Lowest energy at 5/2 flux quanta per cell in a hexagonal lattice with plane group p6mm

A spinless charge in the infinite plane has H = (−i∇ − A)² + V, with

V = −0.05 C₁ + 0.05 C₂
C₁ = cos x + cos y + cos(x − y)
C₂ = cos(2x − y) + cos(x − 2y) + cos(x + y)

The coordinates are the phases bᵢ·r of the cell's reciprocal basis, so ∇² = ∂x² + ∂x∂y + ∂y², with energies in units of ħ²b₁²/2m. Reciprocal vectors G = (h, j) have integer entries, and |G|² = h² + hj + j². Lengths are in units of 1/b₁. The field B = curl A is uniform, and B times the cell's area is 2π × 5/2. Bound the bottom E₀ of the spectrum.

Bounds are rounded outwards (lower ones down, upper ones up) unless marked ≈, and the factors exp(−X/2) and √(1 − exp(−X)) below are rounded up. Percentages come from the printed numbers.

The cell's area is 4π²/√0.75, so B ≈ 0.3445806, and without V the Landau levels are (2n + 1)B. Term by term V ≥ −(0.05×3 + 0.05×3) = −0.3, and subdividing the cell proves V ≥ v = −0.101. Hence E₀ ≥ B + v ≥ 0.2435. By the diamagnetic inequality, E₀ is also at least its value with no field, which plane waves put above −0.0049. To mix the two, let K = (−i∇ − A)² ≥ B and write H = 0.9K + (0.1K + V). The bracket is at least the bottom of −0.1∇² + V, which plane waves put above −0.0333. So E₀ ≥ 0.9B − 0.0333 ≥ 0.2768, better than either.

Let P project on the lowest Landau level. It turns a wave exp(iG·r) into exp(−X/2) times a unitary, with X = |G|²/2B. These are the waves of V and V²:

wave | G² | sum of coefficients' sizes ≤ | X | exp(−X/2) ≤
C₁ | 1 | 3 | 1.451 | 0.485
C₂ | 3 | 3 | 4.35 | 0.114
C₃ = cos 2x + cos 2y + cos(2x − 2y) | 4 | 3 | 5.804 | 0.055
C₄ = cos(3x − 2y) + cos(3x − y) + cos(2x − 3y) + cos(2x + y) + cos(x − 3y) + cos(x + 2y) | 7 | 6 | 10.2 | 0.007
C₅ = cos 3x + cos 3y + cos(3x − 3y) | 9 | 3 | 13.1 | 0.002
C₆ = cos(4x − 2y) + cos(2x − 4y) + cos(2x + 2y) | 12 | 3 | 17.4 | 0.001

So ‖PVP‖ ≤ 0.15×0.485 + 0.15×0.114 = 0.08985. Each wave leaks out of the level with amplitude √(1 − exp(−X)), so the squared coupling to higher levels is at most (0.15×0.876 + 0.15×0.994)² ≤ 0.0787. It's also at most ‖PV²P‖, and
V² = 0.0075 − 0.0025 C₁ + 0.005 C₂ − 0.00375 C₃ − 0.0025 C₄ + 0.0025 C₅ + 0.00125 C₆
makes that at most 0.0075 + 0.0075×0.485 + 0.015×0.114 + 0.01125×0.055 + 0.015×0.007 + 0.0075×0.002 + 0.00375×0.001 ≤ 0.0136. The two blocks of H are at least B − 0.08985 ≥ 0.25473 and 3B + v ≥ 0.93274. The 2×2 matrix with that diagonal and squared coupling 0.0136 gives E₀ ≥ 0.2352, which is no improvement. From above, the level's Gaussian state damps each wave by exp(−X). Centred at (0, 0)π, where C₁ ≈ 3.00 and C₂ ≈ 3.00, it gives E₀ ≤ 0.3114.

The unitaries for (1, 0) and (0, 1) commute up to exp(±2πi × 2/5), so they reduce to 5×5 clock and shift matrices, times phases exp(iθ₁) and exp(iθ₂). Now let P keep N levels. At each θ, Ritz's method gives an upper bound. Any E < (2N + 1)B + v is a lower one if no eigenvalue falls below it on subtracting [PV²P − (PVP)²]/[(2N + 1)B + v − E] (Schur). The best state's energy is stationary in θ, so a grid of half-spacing δ misses it by at most ½Σ|V(G)|(|h| + |j|)²δ² ≈ 0.700δ², an allowance that the lower bounds include.

N | (2N + 1)B + v | E₀ ≥ | E₀ ≤ | width/(B − E₀) | allowance for θ | time
1 | 0.93 | 0.2970 | 0.3020 | 11% | 9.5×10⁻⁵ | 1.0 s
2 | 1.62 | 0.2993 | 0.3013 | 4.5% | 1.1×10⁻⁵ | 1.5 s
4 | 3.00 | 0.30015 | 0.30093 | 1.8% | 1.1×10⁻⁵ | 2.1 s
8 | 5.76 | 0.300401 | 0.300471 | 0.16% | 1.1×10⁻⁵ | 4.1 s
20 | 14.03 | 0.300404 | 0.300416 | 0.027% | 1.1×10⁻⁵ | 13 s

So 0.300404 ≤ E₀ ≤ 0.300416, and the lattice lowers the energy by between 0.044164 and 0.044177. The lowest level's upper bound alone finds 96% of the proved 0.044164. At other fields:

flux quanta | B | E₀ | B − E₀
0 | 0 | [−0.0049, −0.0048] | [0.0048, 0.0049]
2 | 0.27566 | [0.2334, 0.2336] | [0.0420, 0.0423]
5/2 | 0.3445806 | [0.300404, 0.300416] | [0.044164, 0.044177]
6 | 0.82699 | [0.7682, 0.7684] | [0.0585, 0.0588]